A Coulomb centre in an anisotropic trap

(a) A particle in three dimensions has H = p₁² + p₂² + (1/4)p₃² − 1/r + 4x² + y² + 4z², with ħ = 1 and momenta p₁, p₂, p₃ along x, y, z. Enclose its lowest energy E₀.
(b) As in (a), with H = p₁² + p₂² + 4p₃² − 1/r + 4x² + y² + 4z².

Bounds are rounded outwards (lower ones down, upper ones up). Gaps and percentages come from the rounded numbers as printed.

(a) Split the coefficient of pᵢ² as sᵢ² + tᵢ². Expanding Σ‖(sᵢ∂ᵢ + κxᵢ/r)ψ‖² ≥ 0 gives Σsᵢ²pᵢ² ≥ (κ/r)Σsᵢ(1 − xᵢ²/r²) − κ², and the last sum is at least that of the two smallest sᵢ, so κ can be set to cancel the Coulomb term. The rest of each kinetic term goes to the trap, as t²p² + w²x² ≥ tw.

All of the kinetic energy: s = (1, 1, 1/2) needs κ = 1/(1/2 + 1) = 2/3, so E₀ ≥ −4/9 > −0.45.

One share for all axes: s = (3/5, 3/5, 3/10) leaves t = (4/5, 4/5, 2/5), and needs κ = 1/(3/10 + 3/5) = 10/9, so E₀ ≥ −100/81 + 8/5 + 4/5 + 4/5 = 796/405 > 1.96.

A share for each axis: s = (3/5, 3/5, 2/5) leaves t = (4/5, 4/5, 3/10), and needs κ = 1/(2/5 + 3/5) = 1, so E₀ ≥ −1 + 8/5 + 4/5 + 3/5 = 2.

A radial state sees the averages over the axes, (3/4)(−∇² + V) with V = 4r² − 4/(3r); call the bracket's lowest level ε. The state ψ = e^(−a²r²/2) has ⟨rⁿ⁺²⟩/⟨rⁿ⟩ = (n + 3)/(2a²) and ⟨r⟩ = 2/(√π·a), and kinetic energy 3a²/2. So ⟨−∇² + V⟩ = 3a²/2 + 6/a² − 8a/(3√π), which has a minimum near a = 1.56, and a = 3/2 gives ε ≤ 27/8 + 8/3 − 4/√π = 145/24 − 4/√π < 3.79. Hence, from the unrounded value, E₀ ≤ (3/4)ε ≤ 145/32 − 3/√π < 2.84.

So 2.00 ≤ E₀ ≤ 2.84, a gap of 33% of the kinetic energy (2.54). Numerically (uncertified) E₀ ≈ 2.311. On the same scale the lower bounds −0.45, 1.96 and 2.00 miss it by 109%, 14% and 12%, and the upper by 21%.

(b) All of the kinetic energy: s = (1, 1, 2) needs κ = 1/(1 + 1) = 1/2, so E₀ ≥ −1/4 = −0.25.

One share for all axes: s = (3/5, 3/5, 6/5) leaves t = (4/5, 4/5, 8/5), and needs κ = 1/(3/5 + 3/5) = 5/6, so E₀ ≥ −25/36 + 8/5 + 4/5 + 16/5 = 883/180 > 4.90.

A share for each axis: s = (3/5, 3/5, 14/25) leaves t = (4/5, 4/5, 48/25), and needs κ = 1/(14/25 + 3/5) = 25/29, so E₀ ≥ −625/841 + 8/5 + 4/5 + 96/25 > 5.49.

A radial state sees the averages over the axes, 2(−∇² + V) with V = 3r²/2 − 1/(2r); call the bracket's lowest level ε. The state ψ = e^(−a²r²/2) has ⟨rⁿ⁺²⟩/⟨rⁿ⟩ = (n + 3)/(2a²) and ⟨r⟩ = 2/(√π·a), and kinetic energy 3a²/2. So ⟨−∇² + V⟩ = 3a²/2 + 9/(4a²) − a/√π, which has a minimum near a = 1.16, and a = 6/5 gives ε ≤ 54/25 + 25/16 − 6/(5√π) < 3.05. Hence, from the unrounded value, E₀ ≤ 2ε ≤ 1489/200 − 12/(5√π) < 6.10.

So 5.49 ≤ E₀ ≤ 6.10, a gap of 16% of the kinetic energy (3.87). Numerically (uncertified) E₀ ≈ 5.688. On the same scale the lower bounds −0.25, 4.90 and 5.49 miss it by 153%, 20% and 5.1%, and the upper by 11%.